Density-matrix bounds for ClF⁺ as its bond stretches, (9e, 6o)

The bond length is set to r = 1.3, 1.55, 1.9, 2.2, 2.6, 3.1 and 3.9 Å. At each point H is the Coulomb Hamiltonian of 9 electrons in the 6 natural orbitals of a ²B₂ CASSCF/def2-SVP solution, with 8 inner orbitals (6 a₁, 1 b₁, 1 b₂) kept full. The orbitals are instead those of ²A₂ at 2.6, 3.1 and 3.9 Å. This finite model is defined by its integrals in double precision, and its lower bounds say nothing about the continuum.

Orbitals at 1.55 Å (C2v labels; main atomic weights):
1 (b₁): π; F 2p 58%, Cl 3p 41%
2 (b₁): π*; Cl 3p 59%, F 2p 41%
3 (b₂): π; F 2p 81%, Cl 3p 18%
4 (a₁): σ; F 2p 63%, Cl 3p 34%
5 (b₂): π*; Cl 3p 81%, F 2p 19%
6 (a₁): σ*; Cl 3p 55%, F 2p 31%

E(r) is H's lowest doublet eigenvalue, in millihartree (mEh) from −558.150 hartree. The correlation energy will mean its depth below Φ, the high-spin determinant of these orbitals with most weight in that state (or the lowest, where none has any). How do the lower bounds hold up along this path, and what do they prove about its shape?

Energy bounds are rounded outwards (lower ones down, upper ones up). The gaps and percentages that follow come from the printed numbers, and are rounded up where marked ≤.

⟨H⟩ is linear in the one- and two-electron density matrices (the moments), so its minimum under conditions that every state obeys is a lower bound, here certified in interval arithmetic. The minimizing moments are called the optimum. With annihilators a, occupations n = a†a and their total N, ⟨B†B⟩ ≥ 0 for any linear combination B of monomials aa (D), a†a† (Q) or a†a (G). For aaa (T1) or a†aa (T2), the three-electron terms cancel in ⟨B†B + BB†⟩ ≥ 0. With S_z = S = 1/2, the sum rules are ⟨X(N↑ − 5)⟩ = ⟨X(N↓ − 4)⟩ = ⟨XS₊⟩ = 0 for X = 1 or a†a.

Full CI gives the trial state Ψ, which is numerically exact, so the gaps below are the lower bounds' own slack.
r | state | natural occupations | weight of Φ | correlation energy | E ≤
1.3 Å | ²B₂ | 2.00 2.00 1.99 1.98 1.01 0.02 | 0.99 | 31.0 | 32.547
1.55 Å | ²B₂ | 2.00 2.00 1.98 1.94 1.02 0.06 | 0.96 | 58.1 | −57.981
1.9 Å | ²B₂ | 2.00 2.00 1.96 1.79 1.04 0.22 | 0.87 | 101 | −40.606
2.2 Å | ²B₂ | 2.00 1.99 1.98 1.55 1.01 0.45 | 0.73 | 139 | −21.099
2.6 Å | ²A₂ | 2.00 2.00 2.00 1.00 1.00 1.00 | < 0.01 | 84.4 | −15.30
3.1 Å | ²A₂ | 2.00 2.00 2.00 1.00 1.00 1.00 | < 0.01 | 93.2 | −15.25
3.9 Å | ²A₂ | 2.00 2.00 2.00 1.00 1.00 1.00 | < 0.01 | 95.3 | −13.3
At 2.6 Å, 3.1 Å and 3.9 Å, Φ is a poor reference. It may lie well above the Hartree–Fock determinant, which would make the relative gaps there look smaller.

Lower bounds, with each gap as a share of the correlation energy:
r | DQ | DQG | DQG+T1 | DQG+T1+T2
1.3 Å | −3.9 (118%) | 32.242 (0.98%) | 32.349 (0.64%) | 32.546 (≤ 0.0033%)
1.55 Å | −139.9 (141%) | −59.351 (2.4%) | −59.116 (2.0%) | −57.982 (≤ 0.0018%)
1.9 Å | −208.7 (166%) | −44.73 (4.1%) | −44.42 (3.8%) | −40.754 (0.15%)
2.2 Å | −251 (165%) | −26.17 (3.6%) | −25.75 (3.3%) | −21.594 (0.36%)
2.6 Å | −300 (337%) | −22.70 (8.8%) | −22.45 (8.5%) | −19.44 (4.9%)
3.1 Å | −338 (346%) | −29.65 (15%) | −29.44 (15%) | −28.46 (14%)
3.9 Å | −371 (375%) | −34.7 (22%) | −34.5 (22%) | −34.1 (22%)
mean seconds | 0.04 | 0.08 | 0.2 | 0.7

Next is the DQG optimum, uncertified. An eigenvalue is the least value of a condition's mean square over B with coefficients of norm 1 (– if above −10⁻⁵). At 1.9 Å, 2.2 Å, 2.6 Å, 3.1 Å and 3.9 Å another doublet is so close that the optimum may resemble a mixture of states.
r | DQG gap | largest difference from Ψ's occupations | T1 eigenvalue | T2 eigenvalue | gap closed by T1
1.3 Å | 0.305 | 0.0013 | −0.00033 | −0.00047 | 35%
1.55 Å | 1.370 | 0.024 | −0.0015 | −0.0023 | 17%
1.9 Å | 4.124 | 0.19 | −0.0058 | −0.014 | 7.5%
2.2 Å | 5.071 | 0.24 | −0.022 | −0.039 | 8.3%
2.6 Å | 7.40 | 0.52 | −0.029 | −0.033 | 3.4%
3.1 Å | 14.40 | 0.56 | −0.038 | −0.038 | 1.5%
3.9 Å | 21.4 | 0.59 | −0.041 | −0.041 | 0.9%

At 1.55 Å, Ψ has the leading weights |222210⟩ 0.958, |221121⟩ 0.020, |222012⟩ 0.018 (digits are occupations of that point's natural orbitals, in order). The DQG optimum violates T2, for example on orbitals 3 [π], 4 [σ], 5 [π*] and 6 [σ*]. Take B₁ = a†₃↑a₆↓a₅↓ and B₂ = a†₆↑a₆↓a₄↓ (braces are anticommutators).
rounded mean of | Ψ | DQG
{B₁†, B₁} = (1−n₃↑)n₅↓n₆↓ + n₃↑(1−n₅↓)(1−n₆↓) = n₃↑ − n₃↑n₅↓ − n₃↑n₆↓ + n₅↓n₆↓ | 0.9583 | 0.9346
{B₂†, B₂} = n₄↓(1−n₆↑)n₆↓ + (1−n₄↓)n₆↑(1−n₆↓) | 0.0006 | 0.0000
{B₁†, B₂} = [n₆↓ + (1−n₆↓)]a†₅↓a†₆↑a₄↓a₃↑ = a†₅↓a†₆↑a₄↓a₃↑ | −0.0171 | −0.0189
In the last column B₂ has a mean square of about zero, which by Cauchy–Schwarz leaves no room for such a cross term. For B = B₁ + 30B₂, ⟨B†B + BB†⟩ = 0.9346 + 900×0.0000 − 60×0.0189 = −0.1994, against 0.4723 in Ψ. Alone, this 2×2 block gives E ≥ −59.311, closing 2.9% of the gap.

That optimum also violates T1, for example on orbitals 2 [π*], 3 [π], 4 [σ] and 6 [σ*]. Take B₁ = a₄↓a₄↑a₃↓, B₂ = a₃↓a₂↓a₂↑, B₃ = a₆↓a₆↑a₃↓ and B₄ = a₆↓a₄↑a₃↓.
rounded mean of | Ψ | DQG
{B₁†, B₁} = n₃↓n₄↑n₄↓ + (1−n₃↓)(1−n₄↑)(1−n₄↓) = 1 − n₃↓ − n₄↑ − n₄↓ + n₃↓n₄↑ + n₃↓n₄↓ + n₄↑n₄↓ | 0.96020 | 0.95753
{B₂†, B₂} = n₂↑n₂↓n₃↓ + (1−n₂↑)(1−n₂↓)(1−n₃↓) | 0.97746 | 0.95506
{B₃†, B₃} = n₃↓n₆↑n₆↓ + (1−n₃↓)(1−n₆↑)(1−n₆↓) | 0.01930 | 0.02021
{B₄†, B₄} = n₃↓n₄↑n₆↓ + (1−n₃↓)(1−n₄↑)(1−n₆↓) | 0.01270 | 0.01366
{B₁†, B₂} = [n₃↓ + (1−n₃↓)]a†₄↑a†₄↓a₂↓a₂↑ = a†₄↑a†₄↓a₂↓a₂↑ | 0.00340 | 0.00427
{B₁†, B₃} = [n₃↓ + (1−n₃↓)]a†₄↑a†₄↓a₆↓a₆↑ = a†₄↑a†₄↓a₆↓a₆↑ | −0.13246 | −0.13636
{B₁†, B₄} = [n₃↓n₄↑ − (1−n₃↓)(1−n₄↑)]a†₄↓a₆↓ = −(1 − n₃↓ − n₄↑)a†₄↓a₆↓ | 0.00073 | −0.00085
{B₂†, B₃} = [n₃↓ + (1−n₃↓)]a†₂↑a†₂↓a₆↓a₆↑ = a†₂↑a†₂↓a₆↓a₆↑ | −0.02518 | −0.02980
{B₂†, B₄} = [n₃↓ + (1−n₃↓)]a†₂↑a†₂↓a₆↓a₄↑ = a†₂↑a†₂↓a₆↓a₄↑ | 0.00006 | 0.00033
{B₃†, B₄} = [n₃↓n₆↓ − (1−n₃↓)(1−n₆↓)]a†₆↑a₄↑ = −(1 − n₃↓ − n₆↓)a†₆↑a₄↑ | 0.00108 | 0.00261
For B = 4B₁ + B₂ + 26B₃ − 5B₄, the last column gives ⟨B†B + BB†⟩ = 16×0.95753 + 0.95506 + 676×0.02021 + 25×0.01366 + 8×0.00427 − 208×0.13636 + 40×0.00085 − 52×0.02980 − 10×0.00033 − 260×0.00261 = −0.24722, against 0.56052 in Ψ. Alone, this 4×4 block gives E ≥ −59.325, closing 1.9% of the gap.

At 3.9 Å, where the DQG gap is largest in mEh, Ψ has the leading weights |222111⟩ 0.9997, |211221⟩ 0.0003. The DQG optimum violates T1, for example on orbitals 5 [Cl 3pσ] and 6 [Cl 3pπ]. For B = a₆↓a₆↑a₅↓, {B†, B} = n₅↓n₆↑n₆↓ + (1−n₅↓)(1−n₆↑)(1−n₆↓) = 1 − n₅↓ − n₆↑ − n₆↓ + n₅↓n₆↑ + n₅↓n₆↓ + n₆↑n₆↓ has the rounded mean 0.000 in Ψ, but −0.041 in that optimum. Alone, this inequality gives E ≥ −34.5, closing 0.9% of the gap.

One point's lower bound and another's upper bound enclose E(3.9 Å) − E(1.55 Å), which the trial energies put at 44.681.
conditions | at least | at most | width over that
DQG | −34.7 − (−57.981) = 23.281 | −13.3 − (−59.351) = 46.051 | 51%
DQG+T1 | −34.5 − (−57.981) = 23.481 | −13.3 − (−59.116) = 45.816 | 50%
DQG+T1+T2 | −34.1 − (−57.981) = 23.881 | −13.3 − (−57.982) = 44.682 | 47%
DQG proves that 1.55 Å is the lowest of these points in this orbital space, whereas DQ cannot rule out 1.9 Å, 2.2 Å, 2.6 Å, 3.1 Å or 3.9 Å.